Cutting a C₁₄H₁₄ anion with one hexagon into fragments: lower bounds in the Hubbard model

The neutral parent is C₁₄H₁₄, with the SMILES C=CC(=C)C1=CC=C(C=C)C(=C)C1=C. Its 14 carbons, numbered in that order, have one π orbital each, and the 14 bonds are 1–2–3–4, 5–6–7–8–9–10, 11–12, 13–14, 3–5, 5–13, 8–11 and 11–13. The Hamiltonian is H = −t Σ hᵢⱼ + U Σ nᵢ↑nᵢ↓, where hᵢⱼ = Σσ (c†ᵢσ cⱼσ + h.c.) hops along a bond. Here t = 1 and U = 3, so energies are in units of t.

We bound E₀, the lowest energy of this finite lattice model with 15 π electrons, using interacting pieces of at most six atoms.

Bounds are rounded outwards (lower ones down, upper ones up). Gaps and percentages come from the printed numbers.

From above, the best determinant found gives −5.869 and a matrix-product state of bond dimension 200 gives E₀ ≤ −7.466, with a hopping energy of −15.0. For a lower bound, put xᵢ = nᵢ − 1 and qᵢ = xᵢ²/2. Since Σxᵢ = 1, the on-site terms equal 3Σqᵢ + 1.5, and any multiple μ(Σxᵢ − 1) can be subtracted. If H is cut into pieces, E₀ is at least the sum of their lowest eigenvalues, each taken over all electron numbers N and spins S (Anderson's bound).

Start with the bonds. Each term is shared equally among those of the 14 pieces that contain it. Here μ = 1.8, which leaves a constant of 3.3. Like pieces share a row.

piece | how many | N, S | energy ≥
−h₁₂ + 3q₁ + 1.5q₂ − 1.8x₁ − 0.9x₂ | 2 | 2, 0 | −1.232
−h₂₃ + 1.5q₂ + q₃ − 0.9x₂ − 0.6x₃ | 4 | 2, 0 | −1.482
−h₃₄ + q₃ + 3q₄ − 0.6x₃ − 1.8x₄ | 3 | 2, 0 | −1.363
−h₃₅ + q₃ + q₅ − 0.6(x₃ + x₅) | 4 | 2, 0 | −1.562
−h₆₇ + 1.5(q₆ + q₇) − 0.9(x₆ + x₇) | 1 | 2, 0 | −1.387

So E₀ ≥ 3.3 − 2×1.232 − 4×1.482 − 3×1.363 − 4×1.562 − 1.387 = −16.816. The pieces' ground states disagree: ⟨q₂⟩ is 0.144 in {1, 2} but 0.179 in {2, 3} (the trial state has 0.129). Moving a little of a term to the piece where it contributes the higher energy raises the sum.

The next table tunes the shares, then adds a free-electron piece that spans the whole graph (its minimum is −Σ|one-electron levels|), and then lets overlapping pieces trade terms Sᵢ·Sⱼ, xᵢxⱼ and longer hops that cancel in the sum. Each entry has its own tuned μ. A piece that lies inside a larger one is dropped. A linking piece is a bond that those rings miss, with its neighbours if that makes at most six.

pieces | how many | atoms in each | equal | tuned | free piece | trades | gap/hopping energy | seconds
bonds | 14 | 2 | −16.81 | −16.61 | −11.38 | −11.38 | 26% | 1.8
stars (an atom and its neighbours) | 9 | 3–4 | −9.61 | −8.72 | −8.72 | −8.66 | 8.0% | 2.8
connected triples | 19 | 3 | −11.41 | −10.43 | −9.78 | −9.68 | 15% | 5.0
hexagons with linking pieces | 6 | 4–6 | −9.40 | −8.37 | −8.37 | −8.18 | 4.8% | 13
connected sets of four | 30 | 4 | −11.38 | −8.61 | −8.61 | −8.45 | 6.6% | 41
bonds with all their neighbours | 9 | 4–6 | −9.58 | −8.32 | −8.32 | −8.06 | 4.0% | 41

For the bonds with all their neighbours, the three steps remove 60%, 0% and 12% of the equal shares' gap.

Here is a whole certificate on the bonds with all their neighbours, with the shares from the column “tuned” rounded. Here μ = 0.7, which leaves a constant of 2.2. One piece is left with no terms. A piece's slack is its mean in the trial state less its bound.

piece | copies | N, S | energy ≥ | slack
−h₁₂ − 0.95h₂₃ − 0.85h₃₄ − 0.5h₃₅ + 3(q₁ + q₂) + 2.45q₃ + 2.55q₄ + 0.35q₅ − 0.7(x₁ + x₂) − 0.6(x₃ + x₄) − 0.1x₅ | 1 | 6, 0 | −2.450 | 0.089
−0.05h₂₃ − 0.15h₃₄ − 0.2h₃₅ − 0.1(h₅₆ + h₅,₁₃) + 0.45(q₃ + q₄) + 0.5q₅ + 0.1q₆ + 0.05q₁₃ − 0.1(x₃ + x₄ + x₅) | 1 | 7, 1/2 | −0.441 | 0.064
−0.1(h₃₅ + h₅,₁₃) − 0.15h₅₆ − 0.05h₆₇ + 0.05(q₃ + q₇ + q₁₃) + 0.5q₅ + 0.35q₆ − 0.1(x₅ + x₆) − 0.05x₇ | 1 | 6, 1 | −0.308 | 0.063
−0.2(h₃₅ + h₁₁,₁₃) − 0.25h₅₆ − 0.45h₅,₁₃ − 0.4h₁₃,₁₄ + 0.05q₃ + 1.15(q₅ + q₁₃) + 0.2q₆ + 1.2q₁₄ − 0.15x₅ − 0.05x₆ − 0.25(x₁₃ + x₁₄) | 1 | 6, 0 | −1.097 | 0.130
−0.5(h₅₆ + h₇₈) − 0.95h₆₇ + 0.35(q₅ + q₈) + 2.35q₆ + 2.45q₇ − 0.2(x₅ + x₈) − 0.55x₆ − 0.5x₇ | 1 | 4, 0 | −1.664 | 0.209
−0.35h₅,₁₃ − 0.4h₈,₁₁ − 0.75h₁₁,₁₂ − 0.7h₁₁,₁₃ − 0.6h₁₃,₁₄ + 0.15(q₅ + q₈) + 2.05q₁₁ + 2.2q₁₂ + 1.75q₁₃ + 1.8q₁₄ − 0.05(x₅ + x₈) − 0.5(x₁₁ + x₁₂) − 0.45(x₁₃ + x₁₄) | 1 | 8, 0 | −2.025 | 0.121
−0.4h₇₈ − 0.95h₈₉ − 0.35h₈,₁₁ − h₉,₁₀ + 0.4q₇ + 2q₈ + 2.95q₉ + 3q₁₀ + 0.2q₁₁ − 0.1x₇ − 0.35x₈ − 0.7(x₉ + x₁₀) − 0.05x₁₁ | 1 | 6, 0 | −2.064 | 0.182
−0.1(h₇₈ + h₁₁,₁₃) − 0.05h₈₉ − 0.25(h₈,₁₁ + h₁₁,₁₂) + 0.1q₇ + 0.5q₈ + 0.05q₉ + 0.75q₁₁ + 0.8q₁₂ − 0.05x₇ − 0.1x₈ − 0.15x₁₁ − 0.2x₁₂ | 1 | 7, 1/2 | −0.532 | 0.058

So E₀ ≥ 2.2 − 2.450 − 0.441 − 0.308 − 1.097 − 1.664 − 2.025 − 2.064 − 0.532 = −8.381. The slacks add up to 0.916, which is this certificate's gap up to rounding, and 23% of that lies in the piece on {5, 6, 7, 8}. The best entry in the table of all the cuts gives −8.06 ≤ E₀ ≤ −7.466.